Order of two Bloch levels at S in a rectangular lattice with plane group p2mm

A particle in the infinite continuum has H = −∇² + V, with

V = −0.8 C₁ + 0.5 C₂
C₁ = cos x
C₂ = cos 2x cos y

The coordinates are the phases bᵢ·r of the cell's reciprocal basis, so ∇² = ∂x² + 1.5∂y², with energies in units of ħ²b₁²/2m. Reciprocal vectors G = (h, j) have integer entries, and |G|² = h² + 1.5j².

At Bloch vector k = (1/2, 1/2), sector A is even under (x, y) → (−x, −y), and odd under (−x, y). Sector B is even under (x, −y), and odd under (−x, y). Bound their lowest levels, E_A and E_B, and Δ = E_B − E_A.

Bounds are rounded outwards (lower ones down, upper ones up). Percentages, and bounds on Δ for this V, come from the printed numbers.

Term by term, V ≥ v = −(0.8×1 + 0.5×1) = −1.3.

Sector A has symmetrized waves of kinetic energy 0.625, 2.625, 3.625, …, of which eight are needed.

function | kinetic energy t | mean square
f₁ = sin(x/2) sin(y/2) | 0.625 | 1/4
f₂ = sin(3x/2) sin(y/2) | 2.625 | 1/4
f₃ = sin(x/2) sin(3y/2) | 3.625 | 1/4
f₄ = sin(3x/2) sin(3y/2) | 5.625 | 1/4
f₅ = sin(5x/2) sin(y/2) | 6.625 | 1/4
f₆ = sin(5x/2) sin(3y/2) | 9.625 | 1/4
f₇ = sin(7x/2) sin(y/2) | 12.625 | 1/4
f₈ = sin(7x/2) sin(3y/2) | 15.625 | 1/4

C₁f₁ = −(1/2) f₁ + (1/2) f₂
C₂f₁ = (1/4) f₂ − (1/4) f₄ − (1/4) f₅ + (1/4) f₆
Vf₁ = 0.4 f₁ − 0.275 f₂ − 0.125 f₄ − 0.125 f₅ + 0.125 f₆
C₁f₂ = (1/2) f₁ + (1/2) f₅
C₂f₂ = (1/4) f₁ − (1/4) f₃ − (1/4) f₇ + (1/4) f₈
Vf₂ = −0.275 f₁ − 0.125 f₃ − 0.4 f₅ − 0.125 f₇ + 0.125 f₈

So f₁ has energy θ = 0.625 + 0.4 = 1.025, and squared couplings (after normalization) w₂ = 0.275² = 0.075625, w₄ = 0.125² = 0.015625, w₅ = 0.125² = 0.015625 and w₆ = 0.125² = 0.015625. Orthogonal to f₁ and f₂, H ≥ t + v ≥ 3.625 − 1.3 = 2.325. So E = 0.963 is a lower bound if the Schur complement of H − E on f₁ and f₂ is nonnegative. Each other function lowers that by at most the product of its couplings over t + v − E, which leaves 1/4 × [[a, b], [b, c]], with
a = 0.062 − 0.015625/3.362 − 0.015625/4.362 − 0.015625/7.362 ≥ 0.0516
c = 1.662 − 0.015625/1.362 − 0.16/4.362 − 0.015625/10.362 − 0.015625/13.362 ≥ 1.6111
|b| = |−0.275 − 0.05/4.362| ≤ 0.2865
As a > 0 and ac ≥ b², E_A ≥ 0.963. From above, f₁ + u f₂ has energy (1.025 − 0.55 u + 2.625 u²)/(1 + u²), and u = 0.17 gives E_A ≤ 0.980.

Sector B starts at t = 0.625, 2.625, 3.625, …, of which eight are needed.

function | t | mean square
g₁ = sin(x/2) cos(y/2) | 0.625 | 1/4
g₂ = sin(3x/2) cos(y/2) | 2.625 | 1/4
g₃ = sin(x/2) cos(3y/2) | 3.625 | 1/4
g₄ = sin(3x/2) cos(3y/2) | 5.625 | 1/4
g₅ = sin(5x/2) cos(y/2) | 6.625 | 1/4
g₆ = sin(5x/2) cos(3y/2) | 9.625 | 1/4
g₇ = sin(7x/2) cos(y/2) | 12.625 | 1/4
g₈ = sin(7x/2) cos(3y/2) | 15.625 | 1/4

C₁g₁ = −(1/2) g₁ + (1/2) g₂
C₂g₁ = −(1/4) g₂ − (1/4) g₄ + (1/4) g₅ + (1/4) g₆
Vg₁ = 0.4 g₁ − 0.525 g₂ − 0.125 g₄ + 0.125 g₅ + 0.125 g₆
C₁g₂ = (1/2) g₁ + (1/2) g₅
C₂g₂ = −(1/4) g₁ − (1/4) g₃ + (1/4) g₇ + (1/4) g₈
Vg₂ = −0.525 g₁ − 0.125 g₃ − 0.4 g₅ + 0.125 g₇ + 0.125 g₈

Here θ = 0.625 + 0.4 = 1.025, and w₂ = 0.525² = 0.275625, w₄ = 0.125² = 0.015625, w₅ = 0.125² = 0.015625 and w₆ = 0.125² = 0.015625. Keeping g₁ and g₂, with E = 0.86 below 3.625 − 1.3:
a = 0.165 − 0.015625/3.465 − 0.015625/4.465 − 0.015625/7.465 ≥ 0.1548
c = 1.765 − 0.015625/1.465 − 0.16/4.465 − 0.015625/10.465 − 0.015625/13.465 ≥ 1.7158
|b| = |−0.525 + 0.05/4.465| ≤ 0.5139
As a > 0 and ac ≥ b², E_B ≥ 0.86. From above, g₁ + u g₂ has energy (1.025 − 1.05 u + 2.625 u²)/(1 + u²), and u = 0.3 gives E_B ≤ 0.869.

So far −0.12 ≤ Δ ≤ −0.094, which already puts B lower. Now let P project on a sector's n functions of least kinetic energy, listed above or not. Ritz's upper bound ignores the rest. Schur's lower bound keeps the couplings to them, but lowers V to −1.3 among them. Aronszajn's lowers W = V + 1.3 ≥ 0 to WP(PWP)⁻¹PW, and also bounds the second level, which Temple's inequality needs.

sector | n | Ritz (upper) | Schur | Aronszajn | Temple | (upper − best lower)/splitting | time
A | 1 | 1.03 | 0.85 | 0.86 | 0.77 | 162% | 3 ms
A | 3 | 0.979 | 0.963 | 0.964 | 0.937 | 14% | 3 ms
A | 7 | 0.96766 | 0.96750 | 0.96750 | 0.96657 | 0.15% | 3 ms
A | 16 | 0.96751623 | 0.96751610 | 0.96751610 | 0.96751427 | 0.00012% | 3 ms
B | 1 | 1.03 | 0.62 | 0.67 | 0.61 | 344% | 3 ms
B | 3 | 0.8678 | 0.8610 | 0.8611 | 0.8500 | 6.4% | 3 ms
B | 7 | 0.86306 | 0.86278 | 0.86278 | 0.86131 | 0.27% | 3 ms
B | 16 | 0.86280844 | 0.86280831 | 0.86280831 | 0.86280670 | 0.00012% | 3 ms

Hence −0.10470792 ≤ Δ ≤ −0.10470766, and B is lower. Among all the levels at this k (uncertified), E_A is band 4 and E_B is band 3.

First-order perturbation theory gives Δ = 0, missing the splitting. Second order gives 1.025 − 0.075625/2 − 0.015625/5 − 0.015625/6 − 0.015625/9 ≈ 0.980 for A, which is provably too high, by about 12% of |Δ|. For B it gives 1.025 − 0.275625/2 − 0.015625/5 − 0.015625/6 − 0.015625/9 ≈ 0.880, which is provably too high, by about 16% of |Δ|.

With λV in place of V, the two unrounded second-order sums predict Δ ≈ −0.1 λ².

λ | predicted | certified Δ
−1 | −0.100 | [−0.0845, −0.0844]
0.25 | −0.00625 | [−0.00644, −0.00643]
0.5 | −0.0250 | [−0.0263, −0.0262]
1 | −0.100 | [−0.105, −0.104]
2 | −0.400 | [−0.349, −0.348]
4 | −1.60 | [−0.670, −0.669]